The Ising ferromagnet in a field on the cubic lattice with axial second neighbours, from its Lee–Yang zeros

The infinite cubic lattice with axial second neighbours has a site at each integer (r₁,r₂,r₃). Bonds join sites that differ by (1,0,0), (0,1,0), (0,0,1) or (2,0,0). Relative to all spins up, each bond of unlike spins has weight u = e^(−2βJ) = 3/4, and each down spin z = e^(−2βh) = 1/2. Bound p = lim (ln Z)/N per site.

Bounds, including that on the zeros' angle, are rounded outwards (lower ones down, upper ones up). Gaps come from the printed numbers.

By Lee and Yang all zeros lie at z = e^(iθ), so p is the mean of g(x) = ½ ln(1/4 + (1/2)x) over x = 2 − 2cos θ in [0, 4], and g's derivatives alternate in sign. The cluster expansion p = Σ bₖzᵏ gives cₖ = ⟨cos kθ⟩ = −k bₖ, and then ⟨x⟩ = 2 − 2c₁, ⟨x²⟩ = 6 − 8c₁ + 2c₂, and so on.

A cell has one site of coordination 8, four bonds, one triangle and six four-rings. Expanding the density of down spins on Weitz's tree of self-avoiding walks gives:
b₁ = u⁸, so c₁ ≈ −0.1001
b₂ = 4u¹⁴ − (9/2)u¹⁶, so c₂ ≈ −0.05234
b₃ = u¹⁸ + 25u²⁰ − 61u²² + (106/3)u²⁴, so c₃ ≈ −0.03468
b₄ = u²² + 19u²⁴ + 160u²⁶ − 718u²⁸ + 887u³⁰ − (1397/4)u³², so c₄ ≈ −0.02609
b₅ = u²⁶ + 30u²⁸ + 223u³⁰ + 802u³² − 7676u³⁴ + 15803u³⁶ − 13104u³⁸ + (19606/5)u⁴⁰, so c₅ ≈ −0.02091
b₆ = 3u³⁰ + 46u³² + 485u³⁴ + (3657/2)u³⁶ + 518u³⁸ − (146137/2)u⁴⁰ + (709891/3)u⁴² − (632497/2)u⁴⁴ + 197549u⁴⁶ − 47743u⁴⁸, so c₆ ≈ −0.01753

For k = 0, 1, …, the moments mₖ = ⟨xᵏ⟩ begin 1, 72097/32768, then about 6.69622, 22.4447, 78.7842, 284.127. The means of (4 − x)xᵏ begin 58975/32768, then about 2.10468, 4.34023, 10.9944, 31.0103. These means, and the rules and series below, use the unrounded cₖ.

A Gauss, Radau or Lobatto rule replaces the spectrum by a few weighted nodes with the same moments up to order K, fixing none, one or both ends of x's range as nodes. The others are the roots of a polynomial that is orthogonal under the weight which vanishes at those ends. The rule integrates a Hermite interpolant of g, whose remainder has one sign, so rules with a node at 0 give lower bounds and the others upper bounds.
K = 1: Lobatto gives 0.4499 g(0) + 0.5501 g(4) ≈ −0.312 + 0.223, so p ≥ −0.089.
   Gauss gives g(2.200), so p ≤ 0.151.
K = 2: Radau gives 0.27706 g(0) + 0.7229 g(3.043) ≈ −0.1920 + 0.2067, so p ≥ 0.014.
   Radau gives 0.63583 g(1.1694) + 0.3642 g(4) ≈ −0.057 + 0.148, so p ≤ 0.091.
K = 3: Lobatto gives 0.1948 g(0) + 0.5267 g(2.062) + 0.2785 g(4) ≈ −0.135 + 0.065 + 0.113, so p ≥ 0.043.
   Gauss, from the roots of x² − 4.1566x + 2.4492, gives 0.4554 g(0.7108) + 0.5446 g(3.446) ≈ −0.114 + 0.185, so p ≤ 0.071.
K = 4: Radau, from the roots of x² − 5.07243x + 5.23649, gives 0.14747 g(0) + 0.40888 g(1.443) + 0.44365 g(3.6298) ≈ −0.1022 − 0.0059 + 0.1608, so p ≥ 0.052.
   Radau, from the roots of x² − 3.1500x + 1.2721, gives 0.3495 g(0.4757) + 0.4284 g(2.674) + 0.2221 g(4) ≈ −0.125 + 0.099 + 0.090, so p ≤ 0.064.

Gaps are relative to the last row's midpoint, p ≈ 0.0586.
K | p ≥ | p ≤ | gap/p
5 | 0.0562 | 0.0608 | 7.8%
6 | 0.0576 | 0.0596 | 3.4%
These rules and 6 exact moments took 1 s. Up to K = 1 the lower rules don't beat the trivial p ≥ 0. The cluster expansion begins with about 0.050056 + 0.0065425 + 0.0014449 + 0.00040767 ≈ 0.05845. Over a range of z, until the bounds grow wide, K = 6 gives:
z | p ≥ | p ≤
1/10 | 0.010285 | 0.010286
1/4 | 0.026866 | 0.026883
1/2 | 0.0576 | 0.0596

The magnetization is M = ⟨(3/4)/(1/4 + (1/2)x)⟩. That function's derivatives have the opposite signs, so the K = 6 rules swap sides and give 0.847 ≤ M ≤ 0.874. The lowest node of the upper rule for p, x = 0.256, proves that zeros come within 0.512 radians of z = 1.